A sum of squares for a p-wave superconductor on a star with four arms

The c are fermion operators, and n = c†c. The number of particles is free. Enclose the lowest eigenvalue E₀ of
  (a) H = 2n₁ − 2n₂ − 2n₃ − 2n₄ − 2n₅ + (2c₂c₁ + 2c₃c₁ + 2c₄c₁ + 2c₅c₁ − c†₁c₂ − c†₁c₃ − c†₁c₄ − c†₁c₅ + h.c.)
  (b) H = −2n₁ + (2c₂c₁ + 2c₃c₁ + 2c₄c₁ + 2c₅c₁ − 3c†₁c₂ − 3c†₁c₃ − 3c†₁c₄ − 3c†₁c₅ + h.c.)
  (c) H = −2n₁ + (c₂c₁ + c₃c₁ + c₄c₁ + c₅c₁ − c†₁c₂ − 3c†₁c₃ − 3c†₁c₄ − 3c†₁c₅ + h.c.)

Bounds are rounded outwards (lower ones down, upper ones up). Unless stated otherwise, percentages come from the rounded numbers as printed.

(a) The aim is to write the energy as a constant plus squares A†A, whose means cannot be negative. H is unchanged by complex conjugation and the site permutations (2 3 4 5) and (2 3). Average the ground state over the group that these generate, and write ≃ between operators that then have equal means. Then H ≃ 2n₁ − 8n₂ + 16c₂c₁ − 8c†₁c₂. Take
  A₁ = 2c₁ − c₂ − c₃ − c₄ − c₅ + 2c†₁ + 4c†₅
    A₁†A₁ = 20 + n₂ + n₃ + n₄ − 15n₅ + (2c₂c₁ + 2c₃c₁ + 2c₄c₁ + 10c₅c₁ − 4c₅c₂ − 4c₅c₃ − 4c₅c₄ − 2c†₁c₂ − 2c†₁c₃ − 2c†₁c₄ − 10c†₁c₅ + c†₂c₃ + c†₂c₄ + c†₂c₅ + c†₃c₄ + c†₃c₅ + c†₄c₅ + h.c.) ≃ 20 − 12n₂ + 32c₂c₁ − 32c†₁c₂ + 12c†₂c₃
  A₂ = 2c₁ + c†₂ + 3c†₄
    A₂†A₂ = 10 + 4n₁ − n₂ − 9n₄ + (2c₂c₁ + 6c₄c₁ − 3c†₂c₄ + h.c.) ≃ 10 + 4n₁ − 10n₂ + 16c₂c₁ − 6c†₂c₃
Let W = A₁†A₁ + 2A₂†A₂, and compare it with the energy term by term:
operator | coefficient in W | in 4H
c†₁c₂ | −32 | −32
c₂c₁ | 32 + 2·16 = 64 | 64
n₁ | 2·4 = 8 | 8
n₂ | −12 + 2·(−10) = −32 | −32
c†₂c₃ | 12 + 2·(−6) = 0 | 0
1 | 20 + 2·10 = 40 | 0
So 4H ≃ W − 40. As ⟨W⟩ ≥ 0, E₀ ≥ −10.

For an upper bound, take the state (unnormalized; a ket lists its sites' occupations, and its own creation operators stand in the order of those sites):
  |01110⟩ − |01101⟩ + |01011⟩ − |00111⟩ + 2|11111⟩ on sites 1, 2, 3, 4 and 5, with ⟨c†₁c₂⟩ = ⟨c†₁c₃⟩ = ⟨c†₁c₄⟩ = ⟨c†₁c₅⟩ = 0, ⟨c₂c₁⟩ = ⟨c₃c₁⟩ = ⟨c₄c₁⟩ = ⟨c₅c₁⟩ = −1/4, ⟨n₁⟩ = 1/2, ⟨n₂⟩ = ⟨n₃⟩ = ⟨n₄⟩ = ⟨n₅⟩ = 7/8
This gives 0 from the hopping, 16·(−1/4) = −4 from the pairing and 2·(1/2) − 8·(7/8) = −6 from the site terms. So ⟨H⟩ = −10. The bounds meet, so E₀ = −10.

(b) Average as before. Then H ≃ −2n₁ + 16c₂c₁ − 24c†₁c₂. Take
  A₁ = 6c₁ − 4c₂ − 4c₃ − 3c₄ − 4c₅ + 6c†₁ + 2c†₂ + 2c†₃ + 2c†₄ + 3c†₅
    A₁†A₁ = 57 + 12n₂ + 12n₃ + 5n₄ + 7n₅ + (36c₂c₁ + 36c₃c₁ + 30c₄c₁ + 42c₅c₁ − 2c₄c₂ − 4c₅c₂ − 2c₄c₃ − 4c₅c₃ − c₅c₄ − 36c†₁c₂ − 36c†₁c₃ − 30c†₁c₄ − 42c†₁c₅ + 12c†₂c₃ + 8c†₂c₄ + 10c†₂c₅ + 8c†₃c₄ + 10c†₃c₅ + 6c†₄c₅ + h.c.) ≃ 57 + 36n₂ + 288c₂c₁ − 288c†₁c₂ + 108c†₂c₃
  A₂ = 2c†₁ + c†₂ + c†₃ + c†₄ + c†₅
    A₂†A₂ = 8 − 4n₁ − n₂ − n₃ − n₄ − n₅ − (2c†₁c₂ + 2c†₁c₃ + 2c†₁c₄ + 2c†₁c₅ + c†₂c₃ + c†₂c₄ + c†₂c₅ + c†₃c₄ + c†₃c₅ + c†₄c₅ + h.c.) ≃ 8 − 4n₁ − 4n₂ − 16c†₁c₂ − 12c†₂c₃
Let W = A₁†A₁ + 9A₂†A₂:
operator | in W | in 18H
c†₁c₂ | −288 + 9·(−16) = −432 | −432
c₂c₁ | 288 | 288
n₁ | 9·(−4) = −36 | −36
n₂ | 36 + 9·(−4) = 0 | 0
c†₂c₃ | 108 + 9·(−12) = 0 | 0
1 | 57 + 9·8 = 129 | 0
So 18H ≃ W − 129. Thus E₀ ≥ −43/6 ≥ −7.1667.

For an upper bound, take the state:
  7|10000⟩ + 3|01000⟩ + 3|00100⟩ + 3|00010⟩ + 3|00001⟩ on sites 1, 2, 3, 4 and 5, with ⟨c†₁c₂⟩ = ⟨c†₁c₃⟩ = ⟨c†₁c₄⟩ = ⟨c†₁c₅⟩ = 21/85, ⟨c₂c₁⟩ = ⟨c₃c₁⟩ = ⟨c₄c₁⟩ = ⟨c₅c₁⟩ = 0, ⟨n₁⟩ = 49/85
This gives −24·(21/85) = −504/85 from the hopping, 0 from the pairing and −2·(49/85) = −98/85 from the site terms. So ⟨H⟩ = −602/85 ≤ −7.0823.

Hence −7.1667 ≤ E₀ ≤ −7.0823, a gap of 1.4% of the energy that the trial state gains by hopping and pairing (5.929). Numerically (uncertified) E₀ ≈ −7.0828, so the lower bound has over 99% of the slack. Of the unrounded lower bound's slack in the ground state, in shares rounded to add up, the squares in turn hold 68%, 32%.

(c) H is unchanged by complex conjugation and the site permutations (3 4 5) and (3 4). Average the ground state over the group that these generate, and write ≃ between operators that then have equal means. Then H ≃ −2n₁ + 2c₂c₁ + 6c₃c₁ − 2c†₁c₂ − 18c†₁c₃. Take
  A₁ = 4c₁ − c₂ − 3c₃ − 3c₄ − 3c₅ + 2c†₁ + c†₂ + c†₃ + c†₄ + c†₅
    A₁†A₁ = 8 + 12n₁ + 8n₃ + 8n₄ + 8n₅ + (6c₂c₁ + 10c₃c₁ + 10c₄c₁ + 10c₅c₁ + 2c₃c₂ + 2c₄c₂ + 2c₅c₂ − 6c†₁c₂ − 14c†₁c₃ − 14c†₁c₄ − 14c†₁c₅ + 2c†₂c₃ + 2c†₂c₄ + 2c†₂c₅ + 8c†₃c₄ + 8c†₃c₅ + 8c†₄c₅ + h.c.) ≃ 8 + 12n₁ + 24n₃ + 12c₂c₁ + 60c₃c₁ + 12c₃c₂ − 12c†₁c₂ − 84c†₁c₃ + 12c†₂c₃ + 48c†₃c₄
  A₂ = c₂ − 8c†₁ − c†₂ − 4c†₃ − 4c†₄ − 4c†₅
    A₂†A₂ = 113 − 64n₁ − 16n₃ − 16n₄ − 16n₅ + (8c₂c₁ − 4c₃c₂ − 4c₄c₂ − 4c₅c₂ − 8c†₁c₂ − 32c†₁c₃ − 32c†₁c₄ − 32c†₁c₅ − 4c†₂c₃ − 4c†₂c₄ − 4c†₂c₅ − 16c†₃c₄ − 16c†₃c₅ − 16c†₄c₅ + h.c.) ≃ 113 − 64n₁ − 48n₃ + 16c₂c₁ − 24c₃c₂ − 16c†₁c₂ − 192c†₁c₃ − 24c†₂c₃ − 96c†₃c₄
Let W = 2A₁†A₁ + A₂†A₂:
operator | in W | in 20H
c†₁c₂ | 2·(−12) − 16 = −40 | −40
c†₁c₃ | 2·(−84) − 192 = −360 | −360
c₂c₁ | 2·12 + 16 = 40 | 40
c₃c₁ | 2·60 = 120 | 120
n₁ | 2·12 − 64 = −40 | −40
c†₂c₃ | 2·12 − 24 = 0 | 0
c₃c₂ | 2·12 − 24 = 0 | 0
n₃ | 2·24 − 48 = 0 | 0
c†₃c₄ | 2·48 − 96 = 0 | 0
1 | 2·8 + 113 = 129 | 0
So 20H ≃ W − 129. Thus E₀ ≥ −6.45.

For an upper bound, take the state:
  6|10000⟩ + |01000⟩ + 3|00100⟩ + 3|00010⟩ + 3|00001⟩ − |11100⟩ on sites 1, 2, 3, 4 and 5, with ⟨c†₁c₂⟩ = 6/65, ⟨c†₁c₃⟩ = ⟨c†₁c₄⟩ = ⟨c†₁c₅⟩ = 18/65, ⟨c₂c₁⟩ = −3/65, ⟨c₃c₁⟩ = 1/65, ⟨c₄c₁⟩ = ⟨c₅c₁⟩ = 0, ⟨n₁⟩ = 37/65
This gives −2·(6/65) − 18·(18/65) = −336/65 from the hopping, 2·(−3/65) + 2·(1/65) = −4/65 from the pairing and −2·(37/65) = −74/65 from the site terms. So ⟨H⟩ = −414/65 ≤ −6.3692.

Hence −6.45 ≤ E₀ ≤ −6.3692, a gap of 1.5% of the energy that the trial state gains by hopping and pairing (5.231). Numerically E₀ ≈ −6.4305, so the upper bound has 76% of the slack. The squares hold 70%, 30%.